Nine impenetrable particles of unequal masses

Point particles of masses 3, 6, 4, 1, 1, 1, 1, 4 and 4 keep that order in a hard box of length 1. H = −Σ(1/mᵢ)∂ᵢ², and ψ vanishes at every contact, so this is a billiard in a 9-simplex. Bound its ground energy E, in units of π².

Bounds are rounded outwards (lower ones down, upper ones up). Percentages come from the printed bounds.

Equal masses m are free fermions with E = 285/m, and adding mass lowers E, so 95/2 ≤ E ≤ 285.

Let s₀, …, s₉ be the gaps. Their product φ is positive, and its local energy Hφ/φ, whose minimum is a lower bound (Barta), is 2/(3s₀s₁) + 1/(3s₁s₂) + 1/(2s₂s₃) + 2/(s₃s₄) + 2/(s₄s₅) + 2/(s₅s₆) + 2/(s₆s₇) + 1/(2s₇s₈) + 1/(2s₈s₉). Apply AM–GM with the weights (7, 3, 4, 8, 7, 7, 8, 3, 6)/53. The resulting monomial is least at s = (7, 10, 7, 12, 15, 14, 15, 11, 9, 6)/106, so π²E ≥ 8×53³/(6⁶·7²⁸·8¹⁶·9⁹·10¹⁰·11¹¹·12¹⁵·14¹⁴·15³⁰·16⁴·18³·21⁷·24⁶)^(1/53), or E ≥ 87.26.

Dropping the kinetic energy of every (k + 1)-th particle turns it into a wall that may stand anywhere. A block between walls costs e/length², and by Hölder the blocks together cost at least (Σ∛e)³. Unequal blocks are triangles and tetrahedra, certified by finite elements. Their e and all cube roots are rounded down.

k | frozen particles | blocks' masses and e | cost
1 | 1, 3, 5, 7, 9 | (6) 1/6; (1) 1; (1) 1; (4) 1/4 | (0.550 + 1 + 1 + 0.629)³ ≥ 32.12
1 | 2, 4, 6, 8 | (3) 1/3; (4) 1/4; (1) 1; (1) 1; (4) 1/4 | (0.693 + 0.629 + 1 + 1 + 0.629)³ ≥ 61.67
2 | 1, 4, 7 | (6, 4) 1.031; (1, 1) 5; (4, 4) 5/4 | (1.010 + 1.709 + 1.077)³ ≥ 54.69
2 | 2, 5, 8 | (3) 1/3; (4, 1) 2.812; (1, 1) 5; (4) 1/4 | (0.693 + 1.411 + 1.709 + 0.629)³ ≥ 87.64
2 | 3, 6, 9 | (3, 6) 1.214; (1, 1) 5; (1, 4) 2.812 | (1.066 + 1.709 + 1.411)³ ≥ 73.34
3 | 1, 5, 9 | (6, 4, 1) 5.678; (1, 1, 4) 9.474 | (1.784 + 2.115)³ ≥ 59.27
3 | 2, 6 | (3) 1/3; (4, 1, 1) 9.474; (1, 4, 4) 6.327 | (0.693 + 2.115 + 1.849)³ ≥ 100.9
3 | 3, 7 | (3, 6) 1.214; (1, 1, 1) 14; (4, 4) 5/4 | (1.066 + 2.410 + 1.077)³ ≥ 94.38
3 | 4, 8 | (3, 6, 4) 3.506; (1, 1, 1) 14; (4) 1/4 | (1.519 + 2.410 + 0.629)³ ≥ 94.69

Each particle moves in k of its k + 1 rows, so E ≥ 32.12 + 61.67 ≥ 93.79, E ≥ (54.69 + 87.64 + 73.34)/2 ≥ 107.8 and E ≥ (59.27 + 100.9 + 94.38 + 94.69)/3 ≥ 116.4. From above, try Πsᵃ, with a power a for each gap.

gap | adjacent Σ1/m | a | Σ(1/m)/(2a − 1) | mean s
s₀ | 1/3 | 1 | 1/3 | 3/40.5 = 0.074
s₁ | 1/3 + 1/6 = 1/2 | 5/4 | 1/3 | 3.5/40.5 = 0.086
s₂ | 1/6 + 1/4 = 5/12 | 5/4 | 5/18 | 3.5/40.5 = 0.086
s₃ | 1/4 + 1 = 5/4 | 7/4 | 1/2 | 4.5/40.5 = 0.111
s₄ | 1 + 1 = 2 | 2 | 2/3 | 5/40.5 = 0.123
s₅ | 1 + 1 = 2 | 2 | 2/3 | 5/40.5 = 0.123
s₆ | 1 + 1 = 2 | 2 | 2/3 | 5/40.5 = 0.123
s₇ | 1 + 1/4 = 5/4 | 7/4 | 1/2 | 4.5/40.5 = 0.111
s₈ | 1/4 + 1/4 = 1/2 | 5/4 | 1/3 | 3.5/40.5 = 0.086
s₉ | 1/4 | 1 | 1/4 | 3/40.5 = 0.074

With Σ(2a + 1) = 40.5 and the fourth column's sum, Dirichlet's integral gives π²E ≤ 39.5×38.5×(163/36)/4. A polynomial factor improves on it:

degree | terms | E ≤ | excess over 116.4 | time
0 | 1 | 174.5 | 50% | 9 ms
1 | 10 | 171.7 | 48% | 10 ms
2 | 55 | 159.5 | 37% | 20 ms
3 | 220 | 154.3 | 33% | 0.1 s

So 116.4 ≤ E ≤ 154.3, where the lower bound is that of k = 3. The last trial state has the mean gaps (0.071, 0.081, 0.078, 0.112, 0.132, 0.132, 0.132, 0.112, 0.082, 0.067), which as rounded add up to 0.999.